Gap of a valence-bond solid of spins 3/2 and 2

An infinite chain repeats the sites A, B, C, of spins 3/2, 3/2, 2. H = Σhᵢ has 2P(3) on AB, P(5/2) + P(7/2) on BC and 3P(5/2) + 3P(7/2) on CA, where P(J) projects two neighbours on total spin J. Bound the bulk gap Δ.

All bounds are rounded outwards (lower ones down, upper ones up). The percentage width comes from the printed bounds, as does the percentage after “at least”, which is rounded down.

The ground state Ω has n = 1, 2, 2 spin-½ singlets on AB, BC, CA, which caps J at 2, 3/2, 3/2, and is unique by the AKLT argument. With x = Sᵢ·Sᵢ₊₁:
AB: J = 0, 1, 2, 3 has x = −15/4, −11/4, −3/4, 9/4, so h = (4x + 15)(4x + 11)(4x + 3)/2880
BC: J = 1/2, 3/2, 5/2, 7/2 has x = −9/2, −3, −1/2, 3, so h = −(2x + 9)(x + 3)(x − 4)/90
CA: J = 1/2, 3/2, 5/2, 7/2 has x = −9/2, −3, −1/2, 3, so h = −(2x + 9)(x + 3)(x − 4)/30

Upper bounds. The single mode ΣuᵢSᵢᶻΩ is orthogonal to Ω. Sᵢᶻ raises a bond's total spin J by at most 1, so the bond costs K|uᵢ − uᵢ₊₁|², with K the product of the top J's probability, the mean squared matrix element and the first penalty. Correlations are ⟨SᵢᶻSⱼᶻ⟩ = (Sᵢ+1)(Sⱼ+1)/3 times −n/(n+2) for each bond between.
bond | J: probability | squared element | K | −n/(n+2)
AB | 0: 1/6, 1: 5/12, 2: 5/12 | 2 → 3: 7/20 | 7/24 | −1/3
BC | 1/2: 1/2, 3/2: 1/2 | 3/2 → 5/2: 7/10 | 7/20 | −1/2
CA | 1/2: 1/2, 3/2: 1/2 | 3/2 → 5/2: 7/10 | 21/20 | −1/2
For uᵢ = (−1)ⁱ a cell has energy 203/30 and squared norm 173/11, so Δ ≤ 2233/5190. Multiplying uᵢ by 1, −5, −3 on A, B, C changes these to 469/15 and 1052/11, so Δ ≤ 0.327. Optimizing a plane wave that alters Ω's matrix-product tensors on 1, 2, 3 sites (13, 51, 210 parameters, 0.2 s) gives Δ ≤ 0.327, 0.293, 0.289 at a phase per cell of π. On 2 sites, waves with Sᶻ = 0, 1, 2 give 0.293, 0.293, 0.809.

On three sites the penalized spins of the two bonds overlap by 6j symbols. The lowest sectors of h₁ + h₂ with several states in which both bonds can be penalized:
sites | total spin | bond spins | overlaps | least nonzero level
ABC | 1 | 3 × 5/2 | [[√2/10]] | 25E² − 75E + 49 = 0, E = (15 − √29)/10
ABC | 2 | 3 × 5/2,7/2 | [[3√21/35,√7/35]] | (E − 1)(25E² − 75E + 42) = 0, E = (15 − √57)/10
ABC | 3 | 3 × 5/2,7/2 | [[9√7/35,√70/35]] | (E − 1)(25E² − 75E + 24) = 0, E = (15 − √129)/10
ABC | 4 | 3 × 5/2,7/2 | [[√35/7,√14/7]] | 1
BCA | 1 | 5/2 × 5/2 | [[3/10]] | 100E² − 400E + 273 = 0, E = (20 − √127)/10
BCA | 2 | 5/2,7/2 × 5/2,7/2 | [[47/70,4√3/35], [4√3/35,1/35]] | 2500E⁴ − 20000E³ + 51025E² − 44100E + 10584 = 0, E = 0.3914
BCA | 3 | 5/2,7/2 × 5/2,7/2 | [[23/35,6√10/35], [6√10/35,1/7]] | (E − 4)(25E² − 100E + 72) = 0, E = (10 − 2√7)/5
BCA | 4 | 5/2,7/2 × 5/2,7/2 | [[−3/7,2√10/7], [2√10/7,3/7]] | 4
CAB | 1 | 5/2 × 3 | [[√2/10]] | 25E² − 125E + 147 = 0, E = (25 − √37)/10
CAB | 2 | 5/2,7/2 × 3 | [[3√21/35], [√7/35]] | 7/5
CAB | 3 | 5/2,7/2 × 3 | [[9√7/35], [√70/35]] | (E − 3)(25E² − 125E + 72) = 0, E = (25 − √337)/10
CAB | 4 | 5/2,7/2 × 3 | [[√35/7], [√14/7]] | 3
Over all sectors, listed or not, the nonzero levels are at least 0.3642 on ABC; 0.3913 on BCA; 0.6642 on CAB. As H² ≥ Σ(hᵢ + hᵢ₊₁)² − Σhᵢ², and h² is at most its largest weight times h, H² ≥ γH holds with γ, set by CA, equal to 0.3913 + 0.6642 − 3, which is not positive.

Lower bounds. Let εₘ be the least nonzero level of m consecutive terms with open ends. Terms more than 1 apart commute, so their products are ≥ 0, and ‖h‖ ≤ 3. Squaring the block and adding its translates, as Knabe did, then gives Δ ≥ (mεₘ − 3)/(m − 1), which no length below makes positive. More flexibly, a semidefinite program makes Σᵢⱼhᵢhⱼ/(m − |i − j|) − γΣhᵢ/m + Y⊗1 − 1⊗Y ≥ 0 on the block, where Y acts on the excited states of m − 1 terms, within each total spin. Over all translates Y cancels and only distant products are missing, so H² ≥ γH and Δ ≥ γ.
m | largest matrix | εₘ ≥ | its total spin and sites | unknowns in Y | γ | seconds
2 | 4 | 0.3642 | 3, ABC | 5 | fails (≈ −0.76) | 0.05
3 | 13 | 0.3256 | 3/2, ABCA | 61 | 0.131 | 0.2
4 | 46 | 0.3298 | 3, ABCAB | 777 | 0.272 | 0.9
5 | 160 | 0.3248 | 3, ABCABC | – | not run | 0.3

What mattered at m = 4. Each version of that inequality is limited by a worst block state (uncertified), whose products at distance 0, 1, … add up to about the best γ, in units of its energy. With Y = 0 it has 12, 54, 20, 14% of its energy on successive terms, whereas Y forces equal shares, on average over where the block starts.
version | % of its energy in the leading parts of h | products by distance | γ
Y = 0 | BC(5/2): 52, AB(3): 26, CA(5/2): 19, BC(7/2): 2, the rest: 1 | 1.6668, −1.8697, 0.2032, 0.0028 | 0.00319
no products beyond distance 1 | BC(5/2): 45, AB(3): 30, CA(5/2): 22, BC(7/2): 2, the rest: 1 | 1.773, −1.840 | none
full | BC(5/2): 60, AB(3): 22, CA(5/2): 16, BC(7/2): 1, the rest: 1 | 1.565, −1.452, 0.154, 0.005 | 0.272

So 0.272 ≤ Δ ≤ 0.289, a width of 5.9% of the upper bound. The bound from the best explicit u above is too high by at least 13%.